Exactly solvable pieces for the spin-1/2 Heisenberg model on the square-hexagon-dodecagon lattice, J = (1, 1, 1)

Spins 1/2 sit on the infinite square-hexagon-dodecagon lattice (4.6.12). Its 2D cell has twelve sites (A1 to A12), and A10(−1,1) is A10 shifted by (−1,1) cells. Each cell's 18 bonds form three symmetry classes:
class 1, J₁ = 1: A1–A4, A2–A3, A5–A6, A7–A9, A8–A11, A10–A12 (making dimers)
class 2, J₂ = 1: A1–A2, A3–A4, A5–A11, A6–A8, A7–A10, A9–A12 (making dimers)
class 3, J₃ = 1: A1–A5, A2–A10(−1,1), A3–A8(0,1), A4–A9, A6–A7, A11–A12(−1,0) (making dimers)
H = Σ J Sᵢ·Sⱼ counts each bond once, with ħ = 1. Bound the ground-state energy per site, e.

Decimal bounds are rounded outwards (lower ones down, upper ones up). Gaps and percentages come from the printed numbers.

Let cₖ be the mean of ⟨S·S⟩ over class k. The classes have 1/2, 1/2 and 1/2 bonds per site, so e = (1/2)c₁ + (1/2)c₂ + (1/2)c₃. An operator inequality on a small piece, averaged over its symmetry copies, constrains c₁, c₂ and c₃ in any state. Minimizing e under such constraints gives a lower bound. A piece's sites are numbered as listed, and a sum of spins shares its letter with its quantum number.

Single bonds allow −3/4 ≤ c₁, c₂, c₃ ≤ 1/4, so e ≥ −9/8, with the optimum c = (−3/4, −3/4, −3/4).

Stars.
(a) On the three-arm star {A1, A2, A4, A5}, K = S₂+S₃+S₄ and T = S₁+K give S₁·K = (1/2)T(T+1) − (1/2)K(K+1) − 3/8, with minimum −5/4 at (K, T) = (3/2, 1) (next −3/4 at (1/2, 0), then 1/4 at (1/2, 1)). Its bonds 1–3 (class 1), 1–2 (class 2) and 1–4 (class 3) give c₁ + c₂ + c₃ ≥ −5/4, which the last optimum's −9/4 violates.
By (a), e = (1/2)(c₁ + c₂ + c₃) ≥ −5/8, now at c = (−1/4, −1/4, −3/4).

Complete multipartite pieces.
(b) On the square {A1, A3, A2, A4} (opposite corners first), K = S₁+S₂, L = S₃+S₄ and T = K+L give K·L = (1/2)T(T+1) − (1/2)L(L+1) − (1/2)K(K+1), with minimum −2 at (K, L, T) = (1, 1, 0) (next −1 at (1, 1, 1)). Its bonds 1–4, 2–3 (class 1) and 1–3, 2–4 (class 2) give 2c₁ + 2c₂ ≥ −2, which the last optimum's −1 satisfies.
They gain nothing, as c = (−1/4, −1/4, −3/4) still satisfies the one inequality kept for these pieces.

Trial states give upper bounds.
Put A2, A4, A5, A7, A8 and A12 down and A1, A3, A6, A9, A10 and A11 up in every cell. Then 6 of 6, 6 of 6 and 6 of 6 bonds are antiparallel, so c = (−1/4, −1/4, −1/4) and e ≤ −3/8 = −0.375.
On each antiparallel bond, with i up and j down, now apply exp(−2iθ SˣᵢSʸⱼ), and write s = sin θ, u = cos θ. These gates commute, and a partner of spin S shortens a site's mean spin by u^(2S). Summing 2S over a site's partners gives m = 3. With g = uᵐ⁻¹, a gated bond's ⟨S·S⟩ is multiplied by gᵢgⱼ + s(gᵢ + gⱼ):
  c₁ = −(1/4)u⁴ − (1/2)su²
  c₂ = −(1/4)u⁴ − (1/2)su²
  c₃ = −(1/4)u⁴ − (1/2)su²
At s = 0.36, c ≈ (−0.3461, −0.3461, −0.3461) and e ≤ −0.5191.
Or isolate the squares {A1, A3, A2, A4}, {A5, A8, A6, A11} and {A7, A12, A9, A10}, repeated in every cell. Rotation-averaged ground states make all other bonds vanish. On {A1, A3, A2, A4}, the levels are those of (b). So e ≤ (−3 × 2)/12 = −1/2 = −0.5.

Each row keeps the pieces above it, except in the last column. Gaps run from the exact fractions above to the −0.5191 of the gated state, relative to its magnitude.
pieces added | inequalities kept for these pieces (the strongest for each left side) | e ≥ | gap | e ≥ from these and single bonds
single bonds | 6 | −1.1250 | 117% | −1.1250
stars | 4 | −0.6250 | 20% | −0.6250
complete multipartite pieces | 1 | −0.6250 | 20% | −0.8750
The last column also rests on:
  for complete multipartite pieces, e = (1/2)c₃ + (1/4)(2c₁ + 2c₂) ≥ −3/8 − 1/2 = −7/8
Of the inequalities kept in all rows together, three aren't printed above, as no bound in the table needs them.

So −0.6250 ≤ e ≤ −0.5191. With e ≤ −0.5191, the inequalities above force c₃ ≤ −0.038.

Varying J₃ alone needs no new inequality. The bound is then a broken line:
J₃ | optimal c | e ≥
0 to 1 | (−3/4, −1/4, −1/4) | −1/2 − (1/8)J₃
1 to 2 | (−1/4, −1/4, −3/4) | −1/4 − (3/8)J₃